Two coupled potential curves

(a) A particle on the line with two internal states has H = −d²/dx² + [[V₁, C], [C, V₂]] (ħ²/2m = 1), with V₁ = x² + x, V₂ = 4x² and C = x/2. Enclose its lowest energy E₀.
(b) As in (a), with V₁ = x² + 2x.
(c) As in (a), with V₁ = x² + 4x.

Bounds are rounded outwards (lower ones down, upper ones up). Gaps and percentages come from the rounded numbers as printed.

(a) Each channel obeys −d²/dx² ≥ W′ − W² with a W of its own. So with Uᵢ = Vᵢ + Wᵢ′ − Wᵢ², H ≥ E if U₁ > E and (U₁ − E)(U₂ − E) ≥ C² everywhere.

Take W₁ = x + 1/2 and W₂ = x, and E = 13/20. Then
  U₁ − E = 1/10
  U₂ − E = 3x² + 7/20
  (U₁ − E)(U₂ − E) − C² = x²/20 + 7/200
so E₀ ≥ 13/20 = 0.65.

Upper bound. Put exp(−a(x − bᵢ)²/2) in channel i, with overlap exp(−a(b₁ − b₂)²/4). For a = 1, b₁ = −1/2 and b₂ = −1/2, the channels' energies are 1/2 + 1/2 − 1/4 = 3/4 and 1/2 + 2 + 1 = 7/2, and their coupling is −1/4. So E₀ ≤ 17/8 − √((11/8)² + 1/16) = 17/8 − 5√5/8 < 0.728.

So 0.650 ≤ E₀ ≤ 0.728, a gap of 7.6% of the height above the lower adiabatic curve's minimum (1.02). Numerically (uncertified) E₀ ≈ 0.7195. On the same scale the lower bound misses it by 6.8%, and the upper by 0.83%.

(b) Take W₁ = x + 1 and W₂ = 0, and E = −2/25. Then
  U₁ − E = 2/25
  U₂ − E = 4x² + 2/25
  (U₁ − E)(U₂ − E) − C² = 7x²/100 + 4/625
so E₀ ≥ −2/25 = −0.08.

For a = 1, b₁ = −1 and b₂ = −1, the channels' energies are 1/2 + 1/2 − 1 = 0 and 1/2 + 2 + 4 = 13/2, and their coupling is −1/2. So E₀ ≤ 13/4 − √((13/4)² + 1/4) = 13/4 − √173/4 < −0.038.

So −0.080 ≤ E₀ ≤ −0.038, a gap of 4.2% of the height above the lower adiabatic curve's minimum (1.01). Numerically (uncertified) E₀ ≈ −0.0409. On the same scale the lower bound misses it by 3.9%, and the upper by 0.29%.

(c) Take W₁ = W₂ = 7x/8 + 7/4, and E = −16/5. Then
  U₁ − E = 15x²/64 + 15x/16 + 81/80 = (15/64)(x + 2)² + 3/40
  U₂ − E = 207x²/64 − 49x/16 + 81/80
  (U₁ − E)(U₂ − E) − C² = 3105x⁴/4096 + 1185x³/512 + 1001x²/2560 − 1377x/640 + 6561/6400 = (x + 2)²[(3105/4096)(x − 98/207)² + 2537/88320] + (1/32)(x − 6/5)² + 297/1600
so E₀ ≥ −16/5 = −3.2.

Take W₁ = x + 2 and W₂ = 0, and E = −77/25. Then
  U₁ − E = 2/25
  U₂ − E = 4x² + 77/25
  (U₁ − E)(U₂ − E) − C² = 7x²/100 + 154/625
so E₀ ≥ −77/25 = −3.08.

For a = 1, b₁ = −2 and b₂ = −5/3, the channels' energies are 1/2 + 1/2 − 4 = −3 and 1/2 + 2 + 100/9 = 245/18, and their coupling is −11e^(−1/36)/12. So E₀ ≤ 191/36 − √((299/36)² + 121e^(−1/18)/144) < −3.0477.

So −3.0800 ≤ E₀ ≤ −3.0477, a gap of 3.2% of the height above the lower adiabatic curve's minimum (1.00). Numerically (uncertified) E₀ ≈ −3.04793. On the same scale the lower bounds −3.2000 and −3.0800 miss it by 15% and 3.2%, and the upper by 0.023%.